First stop band for sound in a laminate of four layers

Longitudinal waves cross an infinite laminate of period 1, obeying −(p u′)′ = λ w u with λ = (2πν)². Its layers have thicknesses d = 0.1, 0.4, 0.4 and 0.1, moduli p = 10, 5, 2 and 4, and densities w = 3, 1, 5 and 1. Bound the frequencies ν₁ and ν₂ at the edges of the first gap.

Bounds are rounded outwards (lower ones down, upper ones up). Percentages come from the printed numbers, and those after “at least” are rounded down.

The edges are the two lowest antiperiodic eigenvalues λⱼ = 1/xⱼ, and by Hadamard's theorem the period's transfer matrix has (2 + tr T)/4 = Π(1 − λxⱼ). A layer with r = d/p, m = wd and φ² = λrm multiplies (u, pu′) by [[cos φ, r sin φ/φ], [−λm sin φ/φ, cos φ]]. The running product T is a power series with exact rational coefficients, shown here cut short and rounded:

through layer | r | m | T₁₁ | T₁₂ | T₂₁ | T₂₂
1 | 0.01 | 0.3 | 1 − 0.0015λ + 3.7500×10⁻⁷λ² | 0.01 − 0.000005λ | −0.3λ + 0.00015λ² | 1 − 0.0015λ + 3.7500×10⁻⁷λ²
2 | 0.08 | 0.4 | 1 − 0.0415λ + 0.00020704λ² | 0.09 − 0.00071167λ | −0.7λ + 0.0076833λ² | 1 − 0.0215λ + 9.0375×10⁻⁵λ²
3 | 0.2 | 2 | 1 − 0.3815λ + 0.026044λ² | 0.29 − 0.036345λ | −2.7λ + 0.36402λ² | 1 − 0.4015λ + 0.024480λ²
4 | 0.025 | 0.1 | 1 − 0.45025λ + 0.035649λ² | 0.315 − 0.046755λ | −2.8λ + 0.40558λ² | 1 − 0.43175λ + 0.028629λ²

The full, unrounded product has
(2 + tr T)/4 ≈ 1 − 0.2205 λ + 0.01606962 λ² − 0.0004652852 λ³ + 7.170182×10⁻⁶ λ⁴ − 6.837260×10⁻⁸ λ⁵ + …

The xⱼ are the Green's operator's eigenvalues, all positive, and Newton's identities give its traces sₙ = Σ xⱼⁿ:
s₁ = Σr Σm/4 = 0.315×2.8/4 = 0.2205
s₂ ≈ 0.2205 s₁ − 0.01606962 × 2 ≈ 0.01648101
s₃ ≈ 0.2205 s₂ − 0.01606962 s₁ + 0.0004652852 × 3 ≈ 0.001486567
s₄ ≈ 0.2205 s₃ − 0.01606962 s₂ + 0.0004652852 s₁ − 7.170182×10⁻⁶ × 4 ≈ 0.0001368591
s₅ ≈ 0.2205 s₄ − 0.01606962 s₃ + 0.0004652852 s₂ − 7.170182×10⁻⁶ s₁ + 6.837260×10⁻⁸ × 5 ≈ 1.271807×10⁻⁵

Since x₁ ≤ s₁, ν₁ ≥ 0.338 (Lyapunov, Krein). The ratio sₙ/sₙ₋₁ bounds x₁ from below, being a weighted mean of the xⱼ. Likewise the roots of (s₃ − xs₂)(s₅ − xs₄) = (s₄ − xs₃)² are Ritz values, and bound x₁ and x₂ from below. From these s₂ to s₅, x² − 0.134729x + 0.00384836 ≈ 0, so x₁ ≥ 0.093625 and x₂ ≥ 0.0411. Each leaves less of s₅ for the other: x₁⁵ + x₂⁵ ≤ s₅, with x₂ ≤ x₁, gives x₁ ≤ 0.104733 and x₂ ≤ 0.0889. The exact traces confirm all four. Without rounding, in terms of ν = 1/(2π√x), and ending at other traces, against a true gap of about 0.051985 (uncertified, from the roots of 2 + tr T):

last trace | ν₁ | ν₂ | share of the gap proved
1 | ≥ 0.338 | ≥ 0.479 | none
2 | [0.444, 0.583] | ≥ 0.528 | none
3 | [0.471, 0.530] | ≥ 0.528 | none
4 | [0.483, 0.524] | [0.531, 1.695] | 13.5%
5 | [0.491, 0.521] | [0.534, 0.786] | 25.0%
6 | [0.501, 0.513] | [0.544, 0.587] | 59.6%
7 | [0.5066, 0.5082] | [0.5560, 0.5625] | 91.9%
8 | [0.50723, 0.50740] | [0.55884, 0.55969] | 99.0%
9 | [0.507300, 0.507318] | [0.55923, 0.55935] | 99.9%

Nine traces take 30 ms and forbid 0.507318 < ν < 0.55923, a band 9.7% as wide as its central frequency. By their upper bounds, the two edges supply at least 44% and 36% of s₁, and 64% and 35% of s₃. The travel time is Σ√(rm) ≈ 0.0548 + 0.179 + 0.632 + 0.0500, so Bragg's condition gives ν ≈ 0.546, inside the gap.